The ground-state spin of Mn₇ as a 7-site fragment of the face-centred cubic lattice

Site 1 is Mn³⁺ (s = 2); sites 2…7 are Mn²⁺ (s = 5/2). H = Σ J Sᵢ·Sⱼ over 11 bonds (model values, cm⁻¹):
J = 6 on 2–3, 2–5, 3–4, 5–7
J = 4 on 1–2, 2–6, 3–6, 4–6, 5–6, 6–7
J = 3 on 3–5
Without diagonalizing, which total spin from 0 to 17 has the least energy E(S)? M is the total Sᶻ.

Bounds are rounded outwards (lower ones down, upper ones up) unless marked “about”. Differences and the percentage come from the printed bounds.

Lieb–Mattis fails on the loop 2–3–5–2, with its 3 antiferromagnetic bonds. A best collinear state turns 2, 4, 7 down and frustrates 3–5, 3–6, 5–6, for an energy −313.75 + 2×68.75 = −176.25 and |M| = 2.

S(A) sums the spins on the sites A, and a ⊗ b → c gives the sizes of two spins and of their sum. In a coupled state Sᵢ acts as gᵢS(A) (projection theorem), with g = 1 at first. Joining A to B adds the energy K times the product S(A)·S(B), where K = Σ J gᵢgⱼ over the bonds between them:
  Align S(1,3) to 9/2: g = 4/9 for s = 2 and 5/9 for s = 5/2.
  Align S(2,4) to 5: g = 1/2.
  Align S(5,6) to 5: g = 1/2, inner bonds 4×6.25 = 25.
  S(5,6) with S₇, 5 ⊗ 5/2 → 5/2: product (8.75 − 30 − 8.75)/2 = −15, K = 6×(1/2) + 4×(1/2) = 5, energy −75; g scales by (30 − 15)/8.75 = 12/7 and −5/7.
  S(1,3) with S(5,6,7), 9/2 ⊗ 5/2 → 7: product (56 − 24.75 − 8.75)/2 = 11.25, K = 3×(5/9)×(6/7) + 4×(5/9)×(6/7) = 10/3, energy 37.5; g scales by (24.75 + 11.25)/56 = 9/14 and 5/14.
  S(1,3,5,6,7) with S(2,4), 7 ⊗ 5 → 2: product (6 − 56 − 30)/2 = −40, K = 4×(2/7)×(1/2) + 2×6×(5/14)×(1/2) + 6×(15/49)×(1/2) + 2×4×(15/49)×(1/2) = 34/7, energy −1360/7.
So min E ≤ 25 − 75 + 37.5 − 1360/7 = −2895/14, with S = 2. A matrix-product state certifies E(1) ≤ −214.99. Any sector with a lower bound above that is out.

Split H − 23.5M into solvable pieces, whose minima add up to a lower bound. M′ is a piece's own M:
  4 S₁·S₂ − 13M′ is least at 2 ⊗ 5/2 → 5/2: 4×(−3) − 13×(5/2) = −44.5
  4 S₃·S₄ − 11M′ is least at 5/2 ⊗ 5/2 → 2: 4×(−5.75) − 11×2 = −45; likewise S₅·S₇
  S₂·S(3,5) is least at 5/2 ⊗ 5 → 5/2: −15
  2 S₆·S(4,7) − 7.5M′ is least at 5/2 ⊗ 5 → 7/2: 2×(−11.5) − 7.5×(7/2) = −49.25
  1.5 S(2,3,5)² − 4.5M′ is least at spin 1/2: 1.5×0.75 − 4.5×(1/2) = −1.125
  S(2,3,6)² − 3M′ is least at spin 1/2: 0.75 − 3×(1/2) = −0.75; likewise S(2,5,6)²
  S(3,4,6)² − 5M′ is least at spin 3/2: 3.75 − 5×(3/2) = −3.75; likewise S(5,6,7)²
Bonds in several pieces get their full J: 3 + 2 + 1 = 6 on 2–3; 2×2 = 4 on 2–6, 3–6, 4–6; 4 + 2 = 6 on 3–4 (and bonds equivalent by symmetry). The pieces' fields total 13 on 1; 13 + 4.5 + 2×3 = 23.5 on 2; 11 + 5 + 4.5 + 3 = 23.5 on 3, 5; 11 + 7.5 + 5 = 23.5 on 4, 7; 7.5 + 2×5 + 2×3 = 23.5 on 6. The field missing on single spins costs at most 10.5×2 = 21. Subtract the squares' s(s+1) terms, 144.375. The sum is −44.5 − 2×45 − 15 − 49.25 − 1.125 − 2×0.75 − 2×3.75 − 21 − 144.375 = −374.25, so at M = S, E(S) ≥ −374.25 + 23.5S. That reaches −214.99 at S ≈ 6.78, and excludes S ≥ 7.

A moment bound minimizes ⟨H⟩ requiring only ⟨O†O⟩ ≥ 0 for spin polynomials O of a given degree (at degree 3, scalars and vectors on connected sites), and that S² acts as S(S+1) in the moments used. Optimality adds two facts about a sector's lowest state: ⟨[H, Sᵢ·Sⱼ×Sₖ]⟩ = 0, and ⟨[O, [H, O]]⟩ ≥ 0 for O = Σ c Sᵢ·Sⱼ. Certified bounds on E(S) (costs are for S = 1), with a dash where one wasn't run:
S | multiplets | degree 1 (13 moments, <0.1 s) ≥ | degree 2 (140, <0.1 s) ≥ | + optimality (140, 0.2 s) ≥ | + degree 3 (603, 0.8 s) ≥ | trial ≤
0 | 475 | −243.93 | −211.33 | −211.07 | −210.36 | −209.75
1 | 1365 | −251.06 | −216.25 | −216.00 | −215.05 | −214.99
2 | 2085 | −248.15 | −215.49 | −215.21 | −214.61 | −214.57
3 | 2555 | −240.81 | −208.06 | – | – | –
4 | 2745 | −230.73 | −197.36 | – | – | –
5 | 2675 | −217.69 | −183.24 | – | – | –
6 | 2400 | −201.46 | – | – | – | –
At S = 0 the degree 3 minimization didn't converge, so that bound holds but may be needlessly low.
The spins not listed are already excluded.

Degree 1 removes S = 6; degree 2 removes S = 0, 3, 4 and 5; optimality removes none; degree 3 removes S = 2. E(1) is enclosed to 0.06 cm⁻¹ (0.028% of 214.99). So the ground state has S = 1, and not the collinear 2. The lowest level of another spin lies between −214.61 + 214.99 = 0.38 and −214.57 + 215.05 = 0.48 cm⁻¹ higher. In H − hM, no higher spin crosses before h = 0.38 cm⁻¹, about 0.41 T at g = 2 (0.9337 cm⁻¹ per tesla).

Uncertified mean ⟨Sᶻᵢ⟩ at M = S = 1 in the last relaxation (trial state in brackets): 1.35 (1.34) on {1}, −1.20 (−1.20) on {2}, 0.81 (0.80) on {3,5}, −0.99 (−0.99) on {4,7}, 1.22 (1.25) on {6}. Over all sites they add up to M, apart from rounding.